Frustrated array of π junctions at offset charge 1/2 on the triangular lattice: moment bootstrap

On the infinite triangular lattice, each site has a phase θ and an integer charge n = −i∂/∂θ. A site has 6 neighbours. With ν = n − 1/2 and θ_ij = θ_i − θ_j,
H = ½ Σ ν_i² + ½ Σ_⟨ij⟩ cos θ_ij.
Bound the ground-state energy per site, e.

Bounds and proved ranges are rounded outwards (lower ends down, upper ends up). Gaps come from the rounded bounds.

A first lower bound is an uncertainty relation. Let C + iS = −½ Σ_j exp i(θ − θ_j) around a site, so that C² + S² ≤ 9. For A = ν − i(1/3)S, A†A ≥ 0 reads ν² ≥ (1/3)C − (1/9)S². A site's energy is at least ½ν² − ½C ≥ (1/18)C² − (1/3)C − 1/2, so e ≥ −1. Using instead ν² ≥ 1/4 and C ≤ 3 gives −11/8.

Trial states give the upper bounds −0.205 from a mean-field product with ⟨n⟩ = 0.50 and |⟨exp iθ⟩| = 0.77; −0.212 from a product of clusters of 3 sites.

The bootstrap works with the moments of a large periodic lattice's ground state, which stays a ground state when averaged over the space group, complex conjugation, the global phase and (θ, ν) → (−θ, −ν). Let 1 be a neighbour of site 0, with a prime for another such neighbour, and average over the choices. Products are Weyl-ordered. Then
e = ½⟨ν²⟩ + (3/2)⟨cos(θ₀ − θ₁)⟩.
Minimizing this under constraints that the ground state obeys gives a lower bound. For any operators O, the matrix ⟨O†O′⟩ is positive (positivity), and ⟨[H, O]⟩ = 0 (stationarity). As no O can lower the energy, the matrix G(O, O′) = ½⟨O†[H, O′] + O′†[H, O]⟩ is positive too (stability). For example,
⟨[H, ν₀ exp i(θ₀ − θ₁)]⟩ = 1/4 + (5/4)⟨cos(θ₁ − θ₁′)⟩ − ⟨ν₀ν₁ cos(θ₀ − θ₁)⟩ + ⟨ν₀² cos(θ₀ − θ₁)⟩ − ¼⟨cos(2θ₀ − 2θ₁)⟩ − (5/4)⟨cos(2θ₀ − θ₁ − θ₁′)⟩ = 0
G(ν, ν) = −(3/2)⟨cos(θ₀ − θ₁)⟩
G(exp(iθ), exp(iθ)) = 1/2
G(ν exp(iθ), ν exp(iθ)) = 1/8 + (3/2)⟨ν²⟩ − (3/2)⟨cos(θ₀ − θ₁)⟩
G(exp(iθ), ν exp(iθ)) = 1/4 + ⟨ν²⟩

The first rung is positivity for the operators 1, ν₀, and ν_j and exp ±iθ_0j for the 6 neighbours j of site 0. Later rungs add stationarity and stability, which grow with the moments in use, and these groups of operators (not counting any that the first rung has):
phases (19 operators): exp iθ within two steps
far (60 operators): ν and exp iθ_ij on bonds with an end within one step
two-step (54 operators): exp iθ_ik for two-step paths ijk that contain site 0
doubles (12 operators): exp 2iθ_ij on bonds at site 0
kicks (38 operators): exp iθ_i times 1, ν_i, ν_j or exp iθ_ij on the same bonds
currents (24 operators): ν_i exp ±iθ_ij there
integers: ⟨O†N(N − 1)O′⟩ is positive for phase factors O, as N = n₀ or n₀ + n_j is a whole number
Each dual certificate is checked in interval arithmetic. Its residual is controlled by a priori bounds from ⟨ν²⟩ ≤ 3.3, which holds because e is at most the energy of n = 0.

Each row keeps the earlier constraints. Where there was a choice, the first column shows the gap that each candidate would leave, and the best was taken. Gaps to −0.212 are relative to the best trial state's gain over the state n = 0, which is 1/8 + 0.212 = 0.337.
gap if added | added | moments | largest matrix | e ≥ | gap | seconds (other candidates excluded)
– | first rung | 11 | 20 | −0.432 | 65% | 0.01
phases 65%, far 63%, two-step 42%, doubles 65%, kicks 38%, currents 38%, integers 65%, stationarity 65%, stability 65% | kicks | 33 | 38 | −0.339 | 38% | 0.03
phases 35%, far 36%, two-step 34%, doubles 38%, currents 38%, integers 38%, stationarity 37%, stability 38% | two-step | 86 | 74 | −0.328 | 34% | 0.09
phases 33%, far 33%, doubles 34%, currents 26%, integers 34%, stationarity 34%, stability 34% | currents | 97 | 98 | −0.300 | 26% | 0.1
phases 26%, far 25%, doubles 26%, integers 25%, stationarity 25%, stability 26% | far | 154 | 146 | −0.296 | 25% | 0.4
phases 25%, doubles 24%, integers 23%, stationarity 24%, stability 25% | integers | 420 | 146 | −0.291 | 23% | 0.6
phases 23%, doubles 23%, stationarity 23%, stability 23% | stationarity | 420 | 146 | −0.288 | 23% | 0.7
phases 23%, doubles 22%, stability 21% | stability | 577 | 146 | −0.284 | 21% | 2
phases 21%, doubles 21% | doubles | 658 | 158 | −0.284 | 21% | 3
– | phases | 678 | 158 | −0.284 | 21% | 2
The last rung has 49 stationarity equations. Its gap is 28% without currents, 24% without two-step, 23% without far, 22% without stationarity, 22% without integers, 22% without stability and still 21% without any one of doubles, phases or kicks.

Some optimal moments of the first and last rungs follow. They are uncertified, and quantities at an optimum use their unrounded values. Extremizing a moment on the last rung, with the energy held below the best trial state's, proves a range for it. A dash marks a first-rung moment that isn't in e.
moment | first rung | last rung | proved range
⟨ν²⟩ | 0.24 | 0.38 | 0.28 to 0.60
⟨cos(θ₀ − θ₁)⟩ | −0.37 | −0.31 | −0.35 to −0.23
⟨ν₀ν₁⟩ | – | −0.04 | −0.14 to 0.11
⟨cos(2θ₀ − 2θ₁)⟩ | – | −0.07 | −0.16 to 0.17
At the last optimum, G(exp(iθ), ν exp(iθ))² ≤ G(exp(iθ), exp(iθ)) G(ν exp(iθ), ν exp(iθ)) reads 0.628² ≤ 0.500 × 1.16. In all, −0.284 ≤ e ≤ −0.212. Fitted to the last rung's moments, the operator A ≈ ν₀ + 0.36i Σ_j sin θ_0j + 0.041i Σ_j sin 2θ_0j has ⟨A†A⟩ = 0.022 before rounding, against 0.38 for its first term alone, so its square is a nearly tight constraint.

With kicks, two-step, currents, far and integers added, at other Josephson couplings:
factor | e ≥ | trial state's e | ⟨ν²⟩
1/4 | 0.036 | 0.067 | 0.24 to 0.38
1/2 | −0.067 | −0.010 | 0.24 to 0.51
2 | −0.801 | −0.706 | 0.29 to 1.07
4 | −1.96 | −1.85 | 0.50 to 1.53